The order of the low levels of two electrons on four charges 2/3 (square, R = 2.5 bohr)

Two electrons move in the continuum around fixed point charges: X(1), X(2), X(3) and X(4) go round a square of side R, where R = 2.5. In atomic units Ĥ = h₁ + h₂ + 1/r₁₂, with h = −∇²/2 − (2/3)/r_X(1) − (2/3)/r_X(2) − (2/3)/r_X(3) − (2/3)/r_X(4). Energies omit the Coulomb energy among the centres, 4·(4/9)/2.5 + 2·(4/9)/3.5355 ≈ 0.963. The point group is D4h, with X(1) at (1.77, 0, 0), X(2) at (0, 1.77, 0), X(3) at (−1.77, 0, 0) and X(4) at (0, −1.77, 0). Levels are numbered 1¹A₁g, 2¹A₁g, … in each sector. How much of their order can be proved?

Bounds are rounded outwards (lower ones down, upper ones up). Gaps come from the printed numbers.

The states of h below −0.171 are counted by the eigenvalues above 1 of its Birman–Schwinger kernel. Expanding that in 1540 Sturmians, with a bound on the rest, shows that eigenvalue number 30 is at most 0.956, so there are only 29: 5×a₁g + 5×eu + 4×a₂u + 2×b₁g + 2×b₂g + 2×eg + b₂u + b₁u. Gaussian orbitals |i⟩ approximate those, and 2×a₁g + b₁g + 2×eu + b₂g + eg more allow for correlation. Bounds on their residuals prove h ≥ Σ eᵢ|i⟩⟨i| − 0.171(1 − P), where P projects on all 39. These are the main ones used below, with their radius about the centre of charge and their e:

orbital | √⟨r²⟩ | e
1a₁g | 2.01 | −1.0841
1eu | 2.63 | −0.7708
1a₂u | 3.23 | −0.5728
1b₁g | 3.44 | −0.4876
2a₁g | 4.6 | −0.4615
1b₂g | 4.3 | −0.3984

Without repulsion a configuration has its bare energy, the sum of its e. A state with an electron outside P is only known to lie above −1.0841 − 0.171 = −1.2551, a ceiling on every bound from these orbitals. Bazley's projection restores part of the repulsion: by Cauchy–Schwarz, 1/r₁₂ is at least the operator that is (Q r₁₂ Q)⁻¹ on a set Q of configurations and 0 elsewhere, so that replacement lowers every level. Here Q holds all 1521 products, and the true Ĥ in the same space gives upper bounds (29 s). Each gap is relative to the level's distance below the one-electron ion at −1.084.

level | leading configuration (uncertified) | its bare energy | lower | upper | gap
1¹A₁g | (1a₁g)² 91% | −1.0841 − 1.0841 = −2.1682 | −1.754 | −1.743 | 1.7%
1³Eu | 1a₁g 1eu 97% | −1.0841 − 0.7708 = −1.8549 | −1.556 | −1.552 | 0.85%
1¹Eu | 1a₁g 1eu 84% | −1.0841 − 0.7708 = −1.8549 | −1.439 | −1.425 | 4.1%
1³A₂u | 1a₁g 1a₂u 92% | −1.0841 − 0.5728 = −1.6569 | −1.382 | −1.376 | 2.1%
1¹A₂u | 1a₁g 1a₂u 77% | −1.0841 − 0.5728 = −1.6569 | −1.345 | −1.335 | 4.0%
1³A₁g | 1a₁g 2a₁g 89% | −1.0841 − 0.4615 = −1.5456 | −1.328 | −1.324 | 1.7%
1¹B₁g | 1a₁g 1b₁g 62% | −1.0841 − 0.4876 = −1.5717 | −1.326 | −1.322 | 1.7%
2¹A₁g | 1a₁g 2a₁g 72% | −1.0841 − 0.4615 = −1.5456 | −1.305 | −1.298 | 3.3%
1³B₁g | 1a₁g 1b₁g 85% | −1.0841 − 0.4876 = −1.5717 | −1.297 | −1.291 | 2.9%
1¹B₂g | 1a₁g 1b₂g 55% | −1.0841 − 0.3984 = −1.4825 | −1.283 | −1.280 | 1.5%

The same calculation puts every other level at −1.257 or above, so exactly 5·1 + 1·2 + 3·3 + 1·6 = 22 states lie lower, counting each level's spin and spatial degeneracy. The proved order is 1¹A₁g < 1³Eu < 1¹Eu < 1³A₂u < 1¹A₂u < {1³A₁g, 1¹B₁g} < 2¹A₁g < 1³B₁g < 1¹B₂g, with overlapping enclosures in braces. Repulsion puts 2¹A₁g below 1³B₁g, although 1a₁g 2a₁g starts 0.0261 above 1a₁g 1b₁g.

Separate Temple–Lehmann bounds with correlated Gaussians narrow 1¹A₁g to [−1.74497101, −1.74496947], 1³Eu to [−1.5528579, −1.5528403], 1¹Eu to [−1.4280408, −1.4279745] and 2¹A₁g to [−1.29973, −1.29958].

Where one configuration makes up at least half of both a triplet and a singlet of the same symmetry, the best of these enclosures test Hund's rule. The means are those of the pure configuration in each spin:

configuration | levels | ⟨r₁₂⟩ | ⟨1/r₁₂⟩ | singlet − triplet | lower level
1a₁g 1eu | 1³Eu, 1¹Eu | 3.55, 2.54 | 0.320, 0.517 | [0.1247995, 0.1248834] | triplet
1a₁g 1a₂u | 1³A₂u, 1¹A₂u | 3.79, 3.28 | 0.305, 0.391 | [0.031, 0.047] | triplet
1a₁g 2a₁g | 1³A₁g, 2¹A₁g | 4.70, 4.56 | 0.247, 0.306 | [0.02427, 0.02842] | triplet
1a₁g 1b₁g | 1³B₁g, 1¹B₁g | 3.73, 3.62 | 0.312, 0.378 | [−0.035, −0.025] | singlet